Slowest relaxation of a stirred mixture of 4 species

N particles react by
A + B ⇌ A + C, k = 3 forward, 2 back
A + D ⇌ B + C, k = 6 forward, 1 back
B + D ⇌ C + D, k = 3 forward, 2 back
at rates k·nn′/N, or k·n(n − 1)/N for like reactants. Bound the master equation's least nonzero decay rate Δ, over all compositions, as N → ∞.

All bounds are rounded outwards (lower ones down, upper ones up). The percentage width comes from the printed bounds.

Write dp/dt = −Hp/N. Detailed balance holds at A:B:C:D = 1:2:3:1, so H is similar to a sum of positive terms hᵢⱼ, one for each pair of particles. It conserves n(B) + n(C) + 2n(D). Two particles: H = [[3,−2], [−3,2]] on AB,AC; H = [[6,−1], [−6,1]] on AD,BC; H = [[3,−2], [−3,2]] on BD,CD; and H = 0 on any other pair. So a pair term has norm 7.

Upper bounds. The fractions obey a′ = −6ad + bc, b′ = −3ab + 2ac + 6ad − bc − 3bd + 2cd, c′ = 3ab − 2ac + 6ad − bc + 3bd − 2cd, d′ = −6ad + bc. Near an equilibrium, linear observables are eigenfunctions up to an error of order 1/√N, so each nonzero eigenvalue x of the linearized dynamics is at least Δ. Among the species present, its matrix is minus the Jacobian. For absent species it is instead minus the rate matrix of one such particle in that background, which counts as lost when a reaction leaves two of them. A search for equilibria with low x gave these examples. By composition A:B:C:D,
1:0:0:0 has [[0,0,0,0], [0,3,−2,0], [0,−3,2,0], [0,0,0,6]], x²(x − 5)(x − 6) = 0, so Δ ≤ 5.
0:1:0:0 has [[3,0,0,0], [0,0,0,0], [0,0,1,0], [0,0,0,3]], x(x − 1)(x − 3)² = 0, so Δ ≤ 1.
0:0:1:0 has [[2,0,0,0], [0,1,0,0], [0,0,0,0], [0,0,0,2]], x(x − 1)(x − 2)² = 0, so Δ ≤ 1.
0:0:0:1 has [[6,0,0,0], [0,3,−2,0], [0,−3,2,0], [0,0,0,0]], x²(x − 5)(x − 6) = 0, so Δ ≤ 5.
1:2:3:1 has [[6,−3,−2,6], [−6,9,−2,−6], [−6,−3,6,−6], [6,−3,−2,6]]/7, x²(7x² − 27x + 24) = 0, so Δ ≤ (27 − √57)/14 ≤ 1.390.
1:4:6:4 has [[24,−6,−4,6], [−24,21,−6,−6], [−24,−9,14,−6], [24,−6,−4,6]]/15, x²(15x² − 65x + 66) = 0, so Δ ≤ (65 − √265)/30 ≤ 1.625.

Lower bounds. H² sums products of pair terms that coincide (≥ 0), share one particle (T) or are disjoint (R ≥ 0). If T + tR ≥ κH for n particles and some fixed t, averaging over the n-subsets of N particles gives T + tR(n − 3)/(N − 3) ≥ κH(N − 2)/(n − 2). For large N the left side is at most H², so Δ ≥ κ/(n − 2). For n = 3, κ is the least generalized eigenvalue away from the zero mode. On the classes of connected states on which H acts, leaving out repeated spectra:
AAB,AAC: H = [[6,−4], [−6,4]], T = [[30,−20], [−30,20]], κ = 5
AAD,ABB,ABC,ACC: H = [[12,0,−1,0], [0,6,−2,0], [−12,−6,6,−4], [0,0,−3,4]], T = [[72,6,−11,4], [24,18,−14,8], [−132,−42,40,−20], [36,18,−15,8]], κ³ − 11κ² + 25κ + 1 = 0, κ = −0.03932
ABD,ACD,BBC,BCC: H = [[12,−4,−2,0], [−6,10,0,−2], [−6,0,2,0], [0,−6,0,2]], T = [[108,−68,−14,8], [−102,74,12,−10], [−42,24,2,0], [36,−30,0,2]], (κ + 5)(κ − 1)(κ − 11) = 0, κ = −5
That proves nothing.
For n = 4, t = 1, κ is the least generalized eigenvalue away from the zero mode. On the classes of connected states on which H acts, leaving out repeated spectra:
AAAB,AAAC: H = [[9,−6], [−9,6]], T + R = [[90,−60], [−90,60]], κ = 10
AAAD,AABB,AABC,AACC: H = [[18,0,−1,0], [0,12,−4,0], [−18,−12,11,−8], [0,0,−6,8]], T + R = [[216,12,−22,8], [72,132,−72,32], [−396,−216,178,−112], [108,72,−84,72]], κ³ − 32κ² + 305κ − 846 = 0, κ = 4.935
AABD,AACD,ABBB,ABBC,ABCC,ACCC: H = [[21,−6,0,−2,0,0], [−9,18,0,0,−2,0], [0,0,9,−2,0,0], [−12,0,−9,10,−4,0], [0,−12,0,−6,9,−6], [0,0,0,0,−3,6]], T + R = [[390,−204,18,−48,20,0], [−306,288,0,30,−40,12], [24,0,54,−28,8,0], [−288,120,−126,112,−56,24], [180,−240,54,−84,98,−60], [0,36,0,18,−30,24]], (κ − 10)(5κ⁴ − 175κ³ + 1550κ² − 3660κ + 328) = 0, κ = 0.09326
AADD,ABBD,ABCD,ACCD,BBBC,BBCC,BCCC: H = [[24,0,−1,0,0,0,0], [0,18,−4,0,−3,0,0], [−24,−12,17,−8,0,−4,0], [0,0,−6,14,0,0,−3], [0,−6,0,0,3,0,0], [0,0,−6,0,0,4,0], [0,0,0,−6,0,0,3]], T + R = [[432,12,−34,8,0,4,0], [96,288,−120,32,−42,16,0], [−816,−360,334,−208,36,−56,24], [144,72,−156,180,0,24,−30], [0,−84,24,0,6,0,0], [144,72,−84,48,0,12,0], [0,0,36,−60,0,0,6]], κ⁶ − 45κ⁵ + 521κ⁴ + 713κ³ − 25210κ² − 23412κ + 169560 = 0, κ = −4.383
That proves nothing.

Lower bounds on Δ as n grows. Knabe's version uses only the n-particle gap ε and the pair term's norm, and the other columns are κ/(n − 2):
n | largest matrix | gap ε of H ≥ | Knabe (ε − 7)/(n − 2) | t = 0 | t = 1 | t = 100 | seconds
3 | 4 | 1.189 | none | fails (≈ −5.0) | fails (≈ −5.0) | fails (≈ −5.0) | 0.02
4 | 7 | 1.749 | none | fails (≈ −2.9) | fails (≈ −2.2) | fails (≈ −2.2) | 0.02
5 | 10 | 2.401 | none | fails (≈ −1.8) | fails (≈ −1.2) | fails (≈ −0.83) | 0.03
7 | 18 | 3.922 | none | fails (≈ −0.92) | fails (≈ −0.44) | 0.335 | 0.06
10 | 34 | 6.517 | none | fails (≈ −0.37) | 0.0336 | 0.863 | 0.1
15 | 70 | 11.6 | 23/65 | fails (≈ −0.078) | 0.391 | 0.986 | 0.3
25 | 180 | 21.89 | 0.647 | 0.110 | 0.657 | 0.9943 | 2

So 0.9943 ≤ Δ ≤ 1, a width of 0.57% of the upper bound. A worst state (uncertified) at n = 25, t = 100 has mean composition ≈0:4:96:≈0%, against 0:0:100:0% for the nearest tied best equilibrium above.